Spin-3/2 Ising model on the ABC-stacked kagome lattice, with J₁, J₂ and D

The infinite ABC-stacked kagome lattice has sites (3,0,0), (1,1,0), (0,1,1), repeated with periods (2,0,1), (0,2,−1) and (−2,2,1), with metric R² = x² + xy + y² + 4z². Each site has a doubled spin S = ±1 or ±3, and H = Σ J SᵢSⱼ + Σ D Sᵢ², counting each pair once, with couplings labelled by symmetry class.

class | R² | example | pairs per site
1 | 3 | (3,0,0) to (1,1,0) | 2
2 | 5 | (1,1,0) to (0,1,1) | 2

Bound the ground-state energy per site, E₀, for (J₁, J₂, D) = (5, −2, 7), (4, −3, −1) and (2, 1, 3).

With spatial averages Q = ⟨S²⟩ and C = ⟨SᵢSⱼ⟩, the energy per site is E = 2J₁C₁ + 2J₂C₂ + DQ. An inequality that holds in every state of a small cluster can be averaged over all the cluster's symmetry images. That makes it a linear constraint on these moments in any configuration, periodic or not. Below, a, b, c, … are the values on a cluster's sites, in order, and brackets give the classes of their pairs. Each step adds a constraint that the last optimum violates, and minimizes E again. The steps were picked from a wider search, with the final certificate known.

For (5, −2, 7), E = 7Q + 10C₁ − 4C₂. Term by term, E ≥ −119 at the moments (Q, C₁, C₂) = (1, −9, 9).
On the pair a (3,0,0), b (1,1,0) [in class 1], ⟨(a+b)²⟩ = 2Q + 2C₁, so L₁ = Q + C₁ ≥ 0. It was −8 at the last optimum; now linear programming gives E ≥ −63 at (9, −9, 9).
On the equilateral triangle a (2,−1,0), b (3,0,0), c (1,1,0) [all pairs in class 1], ⟨(a+b+c)²⟩ = 3Q + 6C₁ ≥ 1, as the sum is odd, so L₂ = −1 + 3Q + 6C₁ ≥ 0. It was −28; now E ≥ −97/3 at (1, −1/3, 9).
On (1,1,0), (0,1,1) [in class 2], ⟨(a−b)²⟩ = 2Q − 2C₂, so L₃ = Q − C₂ ≥ 0. It was −8; now E ≥ −49/3 at (9, −13/3, 9).
On (1,1,0), (0,1,1), (1,2,1) [bc in class 1; ab, ac in 2], (b+c−a)² ≥ 1 gives L₄ = −1 + 3Q + 2C₁ − 4C₂ ≥ 0. It was −56/3; now E ≥ 7/3 at (1, −1/3, 1/3).
The certificate is E − 7/3 = (4/3)L₂ + L₄, in which no term is negative. From above, a search of periodic cells suggests S = −1 at (1,1,0); S = +1 at (1,1,3); S = −3 at (0,1,1), (1,0,2); otherwise S = +3, with periods (2,2,0), (−2,4,0), (0,2,2) (6-site cell). Per cell SᵢSⱼ sums to −36 over 12 and 36 over 12 pairs, and the moments are (19/3, −3, 3), so E₀ = 7/3.
Relative to the ordering energy (a uniformly random configuration’s energy minus this one’s), 35 − 7/3 = 98/3, the gap went 371%, 200%, 106%, 57%, 0, and dropping one constraint reopens it to 114% (L₂) or 57% (L₄). In this structure (1,0,5) and (1,0,2) and their periodic copies can each change at no cost, and no two share a term, so the residual entropy is at least (1/3) ln 2 per site.

For (4, −3, −1), E = −Q + 8C₁ − 6C₂. With L₁ to L₄, E ≥ −209/3 at (9, −13/3, 13/3).
On the sites of L₄, −ab − ac + bc ≥ −9 in all 4³ states, so L₅ = 9 + C₁ − 2C₂ ≥ 0. It was −4; now E ≥ −173/3 at (9, −13/3, 7/3).
On the sites of L₂, ab + ac + bc ≥ −9 in all 4³ states, so L₆ = 3 + C₁ ≥ 0. It was −4/3; now E ≥ −51 at (9, −3, 3).
The certificate is E + 51 = 3L₅ + 5L₆ + (9 − Q). Take S = −3 at (1,1,0), (0,1,1); otherwise S = +3, with periods (2,2,0), (−2,4,0), (0,2,2) (6-site cell). Per cell SᵢSⱼ sums to −36 over 12 and 36 over 12 pairs, which matches the optimum, so E₀ = −51.
Relative to the ordering energy, −5 + 51 = 46, the gap went 41%, 14%, 0, and dropping one constraint reopens it to 26% (L₅) or 14% (L₆). For general couplings the multipliers are −J₂ on L₅, 2J₁ + J₂ on L₆ and −D on (9 − Q). Varying J₂ alone, the proof holds for −8 ≤ J₂ ≤ 0. Below −8 the structure is beaten by S = −3 everywhere, with moments (9, 9, 9). Above 0 it is beaten by S = −3 where x + y ≡ 0 mod 2; otherwise S = +3 (3-site cell), with moments (9, −3, −3).

For (2, 1, 3), E = 3Q + 4C₁ + 2C₂. With L₁ to L₆, E ≥ −49/3 at (1, −1/3, −9).
On the sites of L₄, (a+b+c)² ≥ 1 gives L₇ = −1 + 3Q + 2C₁ + 4C₂ ≥ 0. It was −104/3; now E ≥ 1 at (1, −1/3, −1/3).
The certificate is E − 1 = (1/2)L₂ + (1/2)L₇. Take S = −3 at (1,0,2); S = +3 at (1,1,0); otherwise S = +1, with periods (2,0,1), (0,2,−1), (−2,2,1) (3-site cell). Per cell SᵢSⱼ sums to −18 over 6 and −18 over 6 pairs, and the moments are (19/3, −3, −3), so E₀ = 1.
Relative to the ordering energy, 15 − 1 = 14, the gap went 124%, 0, and dropping one constraint reopens it to 36% (L₂) or 124% (L₇). In this structure (0,1,1) and its periodic copies can each change at no cost, and no two share a term, so the residual entropy is at least (1/3) ln 2 per site.

The searches whose results were kept took 0.3 s.